Choosing N-representability conditions beyond P, Q and G: one C–N π bond and three lone pairs of the molecule C1=NCO1

The molecule C₂H₃NO (SMILES C1=NCO1, with its heavy atoms numbered from the left). Bond lengths in Å: C1–N 1.28. We keep 8 electrons in 8 localized RHF/6-31G orbitals, and freeze the other 22. Filled in the mean field: 1 = sp(O), 2 = sp(N), 3 = p(O), 4 = π(C1–N). Empty: 5 = π*(C1–N), 6 = outer sp(N), 7 = outer sp(O), 8 = outer p(O). Outer orbitals lie beyond the valence shells.

H = Σ h_pq E_pq + ½ Σ (pq|rs)(E_pq E_rs − δ_qr E_ps), where E_pq = a_p†a_q + b_p†b_q, and a and b annihilate up and down electrons. Our bounds are for this finite model, defined by these rounded integrals, with h_pq = h_qp, (pq|rs) = (qp|rs) = (rs|pq) and all others zero. Repulsion integrals under 15 were replaced by their mean field. All energies are in millihartree.
h11 = −3908, h22 = −3115, h33 = −3624, h44 = −2982, h55 = −2732, h66 = −1720, h77 = −2004, h88 = −2027, h12 = −22, h16 = 61, h17 = 580, h26 = 439, h27 = −17, h34 = −20, h35 = 165, h38 = 562, h45 = 163, h48 = −122, h58 = −123, h67 = −35
(11|11) = 898, (11|22) = 194, (11|33) = 701, (11|44) = 248, (11|55) = 306, (11|66) = 187, (11|77) = 724, (11|88) = 591, (22|22) = 766, (22|33) = 226, (22|44) = 487, (22|55) = 451, (22|66) = 629, (22|77) = 190, (22|88) = 226, (33|33) = 730, (33|44) = 288, (33|55) = 346, (33|66) = 212, (33|77) = 584, (33|88) = 606, (44|44) = 504, (44|55) = 490, (44|66) = 420, (44|77) = 235, (44|88) = 275, (55|55) = 515, (55|66) = 391, (55|77) = 282, (55|88) = 318, (66|66) = 560, (66|77) = 183, (66|88) = 212, (77|77) = 634, (77|88) = 519, (88|88) = 543
(13|13) = 95, (17|17) = 161, (18|18) = 29, (24|24) = 44, (25|25) = 42, (26|26) = 138, (35|35) = 46, (37|37) = 28, (38|38) = 134, (45|45) = 151, (58|58) = 27, (78|78) = 59
(11|16) = −25, (11|17) = −223, (11|26) = −15, (11|35) = −123, (11|38) = −169, (11|45) = 43, (11|48) = 15, (11|58) = 78, (11|67) = 63, (22|26) = −182, (22|27) = 17, (22|34) = −36, (22|35) = 52, (22|38) = −16, (22|45) = −166, (22|48) = 27, (22|58) = −45, (22|67) = −51, (33|16) = −18, (33|17) = −162, (33|26) = −21, (33|35) = −115, (33|38) = −176, (33|45) = 45, (33|48) = 19, (33|58) = 79, (33|67) = 43, (44|17) = −16, (44|26) = −93, (44|35) = 48, (44|38) = −19, (44|45) = −50, (44|58) = −36, (44|67) = −23, (55|17) = −33, (55|26) = −91, (55|35) = 38, (55|38) = −40, (55|58) = −27, (55|67) = −15, (66|26) = −125, (66|34) = −28, (66|35) = 41, (66|45) = −128, (66|48) = 19, (66|58) = −35, (66|67) = −44, (77|16) = −16, (77|17) = −149, (77|35) = −93, (77|38) = −120, (77|45) = 36, (77|58) = 59, (77|67) = 53, (88|17) = −121, (88|26) = −22, (88|35) = −87, (88|38) = −128, (88|45) = 31, (88|48) = 16, (88|58) = 61, (88|67) = 36
(13|15) = −30, (13|18) = −24, (13|78) = 65, (15|78) = −20, (16|17) = 19, (17|35) = 46, (17|38) = 108, (17|58) = −39, (17|67) = −15, (18|37) = 27, (24|25) = −41, (26|27) = −15, (26|35) = −15, (26|45) = 64, (26|48) = −19, (26|58) = 21, (34|45) = 34, (35|38) = 51, (35|58) = −30, (35|67) = −16, (38|58) = −43, (45|48) = −20, (45|58) = 17, (45|67) = 18

How cheaply can we bound the energy E of the lowest singlet to within 0.7? The variational 2-RDM (two-electron reduced density matrix) lower bound, or bootstrap, is a semidefinite program. Its unknowns are the one- and two-body moments (expectation values), and it minimizes ⟨H⟩ under conditions that the true state meets. The moments that it finds, the minimizer, need not be those of any state. They can be taken real, and averaged over spin rotations and the changes of orbitals' signs that leave H unchanged. We start with the sum rules ⟨N⟩ = 8, ⟨E_pq N⟩ = 8⟨E_pq⟩ and ⟨S²⟩ = 0, and with ⟨O†O⟩ ≥ 0 for every O that removes two electrons (the P condition), adds two (Q) or moves one (G). At each step we try further conditions, going on to larger ones, up to a limit, if none gains much. We shortlist them by their results, and from that list keep the cheapest that meets the target, or else the cheapest that gains at least nine tenths as much as the best.

For orbital 1, say, α1 = a1†a1, β1 = b1†b1, α1′ = 1 − α1, n1 = E11, m1 = 2 − n1, S1 is its spin, and z1 and s1 project on zero and single occupation. A configuration lists the number of electrons in each orbital. The upper bound comes from a truncated configuration-interaction (CI) trial state, here multireference CISD (up to two electrons moved from 22220000, 22202000 or 12120011), at −16142.38. Its main configurations, with their weights rounded down, are 22220000 94.3%, 22202000 3.4%, 12120011 0.32%, 20220200 0.29%, 21211100 0.27%, 22020002 0.21%. We build several such states with the help of full CI, which is affordable here, and pick one with a small error. Full CI also guides the search, by showing how much is left to gain. Numbers are computed in floating point unless they are called proved. Proved bounds are rounded outwards. Unproved energies and gains can be off by 1 in their last digit, as we round them so that they add up. Working uses the printed numbers, an expectation value given without working uses the unrounded moments, and a 0 may be a small number rounded.

Step 1. P, Q and G give −16147.82, which leaves a gap of 5.44. We show a few of the moments, rounded, in units of 10⁻⁴. We mostly pick ones that differ a lot from the trial state's, or that a test below depends on.
moment | meaning | trial state | minimizer
z2 | sp(N) empty | 40 | 54
m2m3 | holes in sp(N) times holes in p(O) | 3 | 125
m2n6 | holes in sp(N) times electrons in outer sp(N) | 157 | 210
m4n6 | holes in π(C1–N) times electrons in outer sp(N) | 35 | 134
n5n6 | electrons in π*(C1–N) times electrons in outer sp(N) | 36 | 160
S2·S6 | spin correlation of sp(N) and outer sp(N) | −23 | −28
E53² | a pair from p(O) to π*(C1–N) | −661 | −1131
Against the trial state, the minimizer changes the terms of H that move no electrons by +8.0. Among the others, it saves most on moving a pair from p(O) to π*(C1–N) (−2.2), then two electrons from sp(N) and π(C1–N) to π*(C1–N) and outer sp(N) (−1.3), then a pair from p(O) to outer p(O) (−1.3).
With K = n5 + n6 + n7 + n8 electrons excited, ⟨K(K − 1)⟩/⟨K⟩ would be 1 for double excitations alone. It is 1.03 in the trial state and 1.67 in the minimizer, whose excitations come in larger bunches.

Erdahl's T1 condition is ⟨O†O + OO†⟩ ≥ 0 for any sum O of products of three annihilators. The three-body terms cancel. T2 is like T1, but for products of a creator followed by two annihilators. The negative eigenvalues of the whole T1 matrix, over spin orbitals, add up to −1590 in those units, with most weight on products of the orbitals 246 (10%), 137 (6%), 358 (5%) and 138 (5%). Those of T2 add up to −7490, led by 5†26 (3%), 5†46 (2%), 3†45 (2%) and 5†45 (2%).

To find the numbered tests, we scan thousands of simple inequalities at the minimizer, and pick a few that it breaks, favouring short ones with a large estimated gain. For contrast, we sometimes add one that it meets.

(1) This tests the spins and occupations of sp(N), π(C1–N) and outer sp(N) with the T1 operators u = a2a4b6 and v = b2a4a6, writing (u,v) for ⟨u†v + vu†⟩.
(u,u) = ⟨α2α4β6 + α2′α4′β6′⟩ = ⟨β6 + α2′α4′ − α2′β6 − α4′β6⟩ = 62 + 19 − 43 − 32 = 6
(v,v) = ⟨β2α4α6 + β2′α4′α6′⟩ = ⟨α6 + β2′α4′ − β2′α6 − α4′α6⟩ = 62 + 18 − 43 − 35 = 2
(u,v) = ⟨−a2†b6†b2a6⟩ = −19
For O = u + v, (O,O) = 6 + 2 + 2(−19) = −30, which is impossible. The trial state gives 0.8.

(2) An orbital that is empty or doubly occupied acts as a spin ½ (Anderson's pseudospin), which adding a pair flips. W = ¼[(n2 − 1)(n3 − 1) + (E23² + E32²)] is a product of the pseudospins of sp(N) and p(O). It is ¼ or −¾ if neither is singly occupied, and otherwise 0. So W ≤ ¼(1 − s3).
⟨¼(1 − s3) − W⟩ = ⟨¼ m2 + ½ z3 − ¼ m2m3 − ½ E32²⟩ = ¼(137) + ½(77) − ¼(125) − ½(50) = 16.5, so it holds. The trial state gives 43.

(3) X = β2′ + α6 − α2′ takes integer values, so X(X − 1) ≥ 0.
⟨½X(X − 1)⟩ = ⟨α2′ − α2′β2′ − α2′α6 + β2′α6⟩ = 69 − 54 − 62 + 43 = −4, which is impossible. The trial state gives 0.

T2′ extends T2 by letting each of its two squares add its own single annihilators, on any of the same orbitals, to O. Braces limit O to some orbitals. Three sets in braces give the orbitals for each of O's three factors. Doublet or quartet limits O to that spin. We can ask that a few orbitals have a positive reduced density matrix, with only the electron numbers and spins that the other orbitals can complete. Its higher moments are new unknowns, shared with any other condition on those orbitals.
A condition's cost is its number of Lagrange multipliers: one for an equation or inequality, and r(r + 1)/2 for each spin block with r rows, which makes 6304 for P, Q and G. Its least eigenvalue is that of its matrix at the current minimizer, in the moments' units, with a row for each distinct product of operators. Its gain is the rise in the bound when we add it and solve again. A density matrix has a row for each allowed state. Higher moments are chosen to make the least eigenvalue as large as possible, even where kept conditions share them.
To search for good orbitals for a type of condition, we estimate the gains of many choices, solve with up to three of the most promising, and list the best. Other candidates may just take the orbitals of a numbered test. In all we solve with 11 conditions, and list 8.
condition | cost | least eigenvalue | gain
(1) with any coefficients | 3 | −15 | 0.19
density matrix of {2,6} | 15 | −1.1 | 0.14
(3) for every choice of orbitals | 56 | – | 0.14
density matrix of {2,4,6} | 105 | −1.1 | 0.41
T1 on {1,3,5,7,8} | 875 | −16 | 1.34
T2′ on {2,4,5}†{2,6}{2,4,5,6} | 1110 | −28 | 0.52
doublet T1 on {2,4}{2,4,5,6,8}{4,5,6,7,8} | 1176 | −25 | 0.91
T2 on {2,4,5,6}†{2,6}{2,4,5} | 1200 | −27 | 0.55
We keep T1 on {1,3,5,7,8}, and the gap falls to 4.10.

Step 2.
moment | meaning | trial state | minimizer
z2 | sp(N) empty | 40 | 53
m2m3 | holes in sp(N) times holes in p(O) | 3 | 138
m3n6 | holes in p(O) times electrons in outer sp(N) | 3 | 125
S2·S3 | spin correlation of sp(N) and p(O) | 0 | −12
E62E54 | electrons from sp(N) to outer sp(N) and from π(C1–N) to π*(C1–N) | −1027 | −1140
⟨K(K − 1)⟩/⟨K⟩ is 1.60, against 1.03 in the trial state.

The negative eigenvalues of T1 add up to −1345, led by 246 (5%), 346 (5%), 456 (4%) and 256 (4%). Those of T2 add up to −6496, led by 5†26 (2%), 5†46 (2%), 2†34 (2%) and 3†25 (2%).

(4) The spin of sp(N) can't pair fully with p(O) and outer sp(N) at once. They have spin j ≤ 1, and its product with a spin ½ is at least −(j + 1)/2. So S2·(S3 + S6) ≥ −s2.
⟨s2 + S2·S3 + S2·S6⟩ = 27 + (−12) + (−28) = −13, which is impossible. The trial state gives 7.8.

(5) W = 3 S2·S6 − S2·S4 vanishes unless sp(N) has an unpaired electron. If only orbital 6 has one too, W ≥ −9/4, and if only 4 has, W ≥ −¼. If both have, W is ½ in the quartet and −½ ± ½√13 in the doublets. So, rounding down, W ≥ −(19/8) s2.
⟨(19/8) s2 + 3 S2·S6 − S2·S4⟩ = (19/8)(27) + 3(−28) − 5 ≈ −24.9, which is impossible. The trial state gives 4.

We solve with 14 conditions, and list 9.
condition | cost | least eigenvalue | gain
(5) alone | 1 | – | 0.12
density matrix of {2,3,6} | 105 | −1.8 | 0.23
(5) for every choice of orbitals | 336 | – | 0.16
T1 on {2,4,5,6,8} | 875 | −19 | 0.65
density matrix of {2,4,5,6} | 945 | −0.55 | 0.81
T1 on {4,5}{2,4,5,8}{2,3,5,6,8} | 1008 | −18 | 0.70
T2′ on {2,6}†{1,2,6}{4,5,6} | 1126 | −21 | 0.36
doublet T1 on {2,4}{2,4,5,6,8}{4,5,6,7,8} | 1176 | −21 | 0.71
T2 on {2,4,5,8}†{2,6}{2,4,5} | 1200 | −24 | 0.65
We keep the density matrix of {2,4,5,6}, and the gap falls to 3.29.

Step 3.
moment | meaning | trial state | minimizer
m2n6 | holes in sp(N) times electrons in outer sp(N) | 157 | 183
m3n6 | holes in p(O) times electrons in outer sp(N) | 3 | 110
n6n8 | electrons in outer sp(N) times electrons in outer p(O) | 2 | 112
E53² | a pair from p(O) to π*(C1–N) | −661 | −860
E81E73 | electrons from sp(O) to outer p(O) and from p(O) to outer sp(O) | 210 | 128
⟨K(K − 1)⟩/⟨K⟩ is 1.53, against 1.03 in the trial state.

The negative eigenvalues of T1 add up to −1016, led by 246 (6%), 456 (5%), 248 (5%) and 458 (4%). Those of T2 add up to −4703, led by 6†26 (2%), 4†45 (1%), 8†56 (1%) and 3†45 (1%).

(6) This tests the amplitude for moving an electron from p(O) to π(C1–N) with the T1 operators u = a2a3a6 and v = a2a4a6.
(u,u) = ⟨α2α3α6 + α2′α3′α6′⟩ = ⟨α6 + α2′α3′ − α2′α6 − α3′α6⟩ = 56 + 22 − 55 − 23 = 0
(v,v) = ⟨α2α4α6 + α2′α4′α6′⟩ = ⟨α6 + α2′α4′ − α2′α6 − α4′α6⟩ = 56 + 13 − 55 − 13 = 1
(u,v) = ⟨−a4†a3α2′ + a4†a3α6⟩ = −(−3) + 4 = 7
For O = u − v, (O,O) = 0 + 1 − 2(7) = −13, which is impossible. The trial state gives 0.8.

We solve with 24 conditions, and list 12. From a long list like this one we also drop some at random, but never the best of all.
condition | cost | least eigenvalue | gain
(6) alone | 1 | – | 0.05
T1 on {3,4,5,8} | 220 | −13 | 0.18
T2′ on {4,5}†{3,4}{4,5} | 231 | −5.2 | 0.05
T1 on {2,6}{6,7}{3,4,5} | 276 | −12 | 0.32
density matrix of {3,4,5,8} | 945 | −0.41 | 0.63
T2 on {4,5,6,8}†{3,4}{3,5,8} | 1200 | −11 | 0.22
T2 on {3,4,5,8} | 2380 | −17 | 0.34
T1 on {2,3,4,5,6,8} | 2695 | −18 | 0.49
T2′ on {3,4,5,8} | 2928 | −18 | 0.38
T1 on {2,3,5}{2,3,4,6}{3,4,5,7,8} | 3181 | −18 | 0.59
T1 on {1,3,4,5,6,7,8} | 6958 | −21 | 1.14
doublet T1 on {1,2,3,4,6}{2,3,4,5,8}{3,4,5,7,8} | 8128 | −22 | 0.89
We keep T1 on {1,3,4,5,6,7,8}, and the gap falls to 2.15.

Step 4. The unit is now 10⁻⁵.
moment | meaning | trial state | minimizer
m2m3 | holes in sp(N) times holes in p(O) | 29 | 501
m2n5 | holes in sp(N) times electrons in π*(C1–N) | 691 | 989
m2n6 | holes in sp(N) times electrons in outer sp(N) | 1574 | 1760
m2n8 | holes in sp(N) times electrons in outer p(O) | 19 | 466
E71E83 | electrons from sp(O) to outer sp(O) and from p(O) to outer p(O) | −10968 | −11245
Against the trial state, the minimizer changes the terms of H that move no electrons by +4.58. Among the others, it saves most on moving two electrons from sp(O) and p(O) to outer sp(O) and outer p(O) (−0.74), then two electrons from sp(N) and π(C1–N) to π*(C1–N) and outer sp(N) (−0.70), then two electrons from sp(N) and π(C1–N) to outer sp(N) and outer p(O) (−0.67).
⟨K(K − 1)⟩/⟨K⟩ is 1.24, against 1.03 in the trial state.

The negative eigenvalues of T1 add up to −2871, led by 256 (8%), 456 (7%), 238 (7%) and 245 (6%). Those of T2 add up to −13294, led by 2†45 (3%), 4†24 (2%), 5†45 (2%) and 2†25 (2%).

(7) This tests the amplitude for moving two electrons from sp(N) and π*(C1–N) to π(C1–N) and outer sp(O) with the T1 operators u = a2a5a6, v = a2a5a7 and w = a4a6a7.
(u,u) = ⟨α2α5α6 + α2′α5′α6′⟩ = ⟨α2′ − α2′α5 − α2′α6 + α5α6⟩ = 652 − 245 − 535 + 130 = 2
(v,v) = ⟨α2α5α7 + α2′α5′α7′⟩ = ⟨α2′ − α2′α5 − α2′α7 + α5α7⟩ = 652 − 245 − 86 + 159 = 480
(w,w) = ⟨α4α6α7 + α4′α6′α7′⟩ = ⟨α4′ − α4′α6 − α4′α7 + α6α7⟩ = 3871 − 115 − 55 + 13 = 3714
(u,v) = ⟨−a7†a6α2′ + a7†a6α5⟩ = −(−16) + 17 = 33
(u,w) = ⟨−a4†a7†a5a2⟩ = 143
(v,w) = ⟨a4†a6†a5a2⟩ = −697
For O = 20u − 3v − w, (O,O) = 400(2) + 9(480) + 3714 − 120(33) − 40(143) + 6(−697) = −5028, which is impossible. The trial state gives 1780. Mixing in 5028/6808 ≈ 74% of the trial state would repair it, so alone it can close at most that much of the gap.

We solve with 10 conditions, and list 8.
condition | cost | least eigenvalue | gain
(7) alone | 1 | – | 0.02
T1 on {2,4}{5,6}{6,7} | 126 | −13 | 0.02
density matrix of {1,2,6,7} | 945 | −1.6 | 0.23
T2′ on {2,3,4,5,8}†{4,5,8}{2,3,4,8} | 7140 | −56 | 0.10
doublet T1 on {2,5,6,8}{1,3,4,5,6,8}{2,4,5,6,7,8} | 8128 | −82 | 0.22
T2′ on {2,3,4,5,8} | 10455 | −86 | 0.12
all of T1 | 15792 | −97 | 0.55
T2 on {3,4,5,6,8}†{2,3,4,5,6,8}{2,3,4,5,6,8} | 19140 | −94 | 0.21
We keep all of T1, and the gap falls to 1.60.

Step 5. The unit is now 10⁻⁴.
moment | meaning | trial state | minimizer
m1m2 | holes in sp(O) times holes in sp(N) | 0 | 26
m1n5 | holes in sp(O) times electrons in π*(C1–N) | 20 | 53
n5n7 | electrons in π*(C1–N) times electrons in outer sp(O) | 20 | 50
E62E54 | electrons from sp(N) to outer sp(N) and from π(C1–N) to π*(C1–N) | −1027 | −1072
E81E73 | electrons from sp(O) to outer p(O) and from p(O) to outer sp(O) | 210 | 183

The negative eigenvalues of T2 add up to −288, led by 7†17 (4%), 6†26 (3%), 5†45 (3%) and 4†45 (3%).

condition | cost | least eigenvalue | gain
density matrix of {1,2,6,7} | 945 | −0.03 | 0.06
density matrix of {3,4,5,8} | 945 | −0.04 | 0.12
quartet T2 | 25200 | −2.1 | 0.12
We keep the density matrix of {3,4,5,8}, and the gap falls to 1.48.

In one more step we solve with 2 conditions, but the one that we would keep narrows the gap by only 2%. We stop without it.

These five additions cost 25515, and fall short of the target. Leaving out each addition in turn would lose 0.00, 0.08, 0.00, 0.46 and 0.12. For comparison, P, Q and G would leave 1.66 with all of T1 at a cost of 15792, or 0.50 with all of T2′ at a cost of 164856.

For the conditions that we kept, the Lagrange multipliers write H as a constant plus terms with nonnegative expectation values (a sum-of-squares certificate, too long to print). Rounding them and the trial state, checking in exact arithmetic and rounding the result outwards proves −16143.86 ≤ E ≤ −16142.37.
Evaluating the certificate in the trial state shows where the remaining gap is, rounded so as to add up: 0.07 in P, 0.06 in Q, 0.74 in G, 0.03 in the density matrix of {2,4,5,6}, 0.51 in all of T1 and 0.07 in the density matrix of {3,4,5,8}. The other conditions have under 0.01 each. Full CI gives −16142.77, so 0.39 of the gap is the trial state's own error.